Spectral gap of a quantum graph with eleven vertices and 18 wires

The wires are AB, AC, AK, BD, CE, CF, DE, DI, EF, EG, FH, GH, IJ of length 1; BH, DG, EJ, FI, HJ of length 2. The Hamiltonian is −d²/dx², with ψ continuous and outgoing slopes that add up to zero at each vertex, so λ₁ = 0. Bound the gap λ₂. How far does it rise when two vertices are merged?

Bounds are rounded outwards (lower ones down, upper ones up). Percentages and ratios come from the printed bounds.

Cutting AK disconnects the graph, so rearrangement compares it only with an interval of the same length 23 (Nicaise): λ₂ ≥ π²/529 ≥ 0.0186.

From above, take ψ linear on each wire, with A = 9, B = 5, C = 3, D = 0, E = −1, F = −1, G = −2, H = −2, I = −4, J = −5, K = 12.

wire | ℓ | ∫ψ′² | ∫ψ | ∫ψ²
AB | 1 | 16 | 7 | 151/3
AC | 1 | 36 | 6 | 39
AK | 1 | 9 | 21/2 | 111
BD | 1 | 25 | 5/2 | 25/3
BH | 2 | 49/2 | 3 | 38/3
CE | 1 | 16 | 1 | 7/3
CF | 1 | 16 | 1 | 7/3
DE | 1 | 1 | −1/2 | 1/3
DG | 2 | 2 | −2 | 8/3
DI | 1 | 16 | −2 | 16/3
EF | 1 | 0 | −1 | 1
EG | 1 | 1 | −3/2 | 7/3
EJ | 2 | 8 | −6 | 62/3
FH | 1 | 1 | −3/2 | 7/3
FI | 2 | 9/2 | −5 | 14
GH | 1 | 0 | −2 | 4
HJ | 2 | 9/2 | −7 | 26
IJ | 1 | 1 | −9/2 | 61/3
all | 23 | 363/2 | −2 | 325

With its mean removed, λ₂ ≤ (363/2)/(325 − (−2)²/23) = 8349/14942 ≤ 0.5588.

On all such functions, ∫ψ′² − 0.54∫ψ² has the diagonal (2.46, 1.78, 2.46, 2.6, 3.42, 2.6, 1.78, 1.92, 1.78, 1.1, 0.82) and the off-diagonals −1.09 for ℓ = 1 and −0.68 for ℓ = 2. Of its pivots 2.46, 1.30, 1.80, 1.59, 1.64, −0.439, 9.75, 4.66, 1.84, 1.07, 0.029, one is negative, so these functions' gap exceeds 0.54. The rest of a general ψ vanishes at the vertices, adds its energy without a cross term, and costs at least π²/4. By Cauchy–Schwarz, 1/λ₂ ≤ 1/0.54 + 4/π², so λ₂ ≥ 0.4430. Dividing the wires into equal elements, the same two arguments give:

length | nodes | lower | upper | width/upper | time
1 | 16 | 0.509 | 0.538 | 5.4% | 2 ms
1/2 | 39 | 0.5135 | 0.5203 | 1.3% | 2 ms
1/4 | 85 | 0.5144 | 0.5162 | 0.35% | 5 ms
1/8 | 177 | 0.51465 | 0.51508 | 0.083% | 20 ms

On a wire of length ℓ, a solution of energy k² is fixed by its end values, which allows an exact count. The number of levels below k² is Σ⌊kℓ/π⌋ plus the number of negative Gaussian pivots of the vertex matrix with diagonal Σ cot kℓ and off-diagonals −1/sin kℓ.

Here every kℓ is below π, so only the pivots count.

k | pivots, A to K | count
0.71744 | 3.44, 1.76, 2.51, 2.12, 2.14, −0.952, 10.5, 6.08, 2.47, 1.37, 4.5×10⁻⁵ | 1
0.71745 | 3.44, 1.76, 2.51, 2.12, 2.14, −0.952, 10.5, 6.08, 2.47, 1.37, −7.2×10⁻⁶ | 2

The count alone gives 0.514720 ≤ λ₂ ≤ 0.514735, and its lower bound is 28 times the first one.

Merging is one constraint, so the new gap lies between λ₂ and λ₃. The same count gives λ₃ ≤ 0.8689, and is repeated for eight of the 55 pairs, starting where the trial ψ differs most.

merged | trial ψ at its vertices | new λ₂ ≥ | new λ₂ ≤ | change of midpoint
J with K | −5, 12 | 0.86726 | 0.86727 | +68%
F with K | −1, 12 | 0.68903 | 0.68904 | +34%
A with D | 9, 0 | 0.68289 | 0.68290 | +33%
C with I | 3, −4 | 0.62140 | 0.62141 | +21%
D with J | 0, −5 | 0.56690 | 0.56691 | +10%
A with K | 9, 12 | 0.53506 | 0.53507 | +4.0%
D with G | 0, −2 | 0.51831 | 0.51832 | +0.70%
E with H | −1, −2 | 0.51563 | 0.51564 | +0.18%

Among these, the largest rise is 68%, for J with K.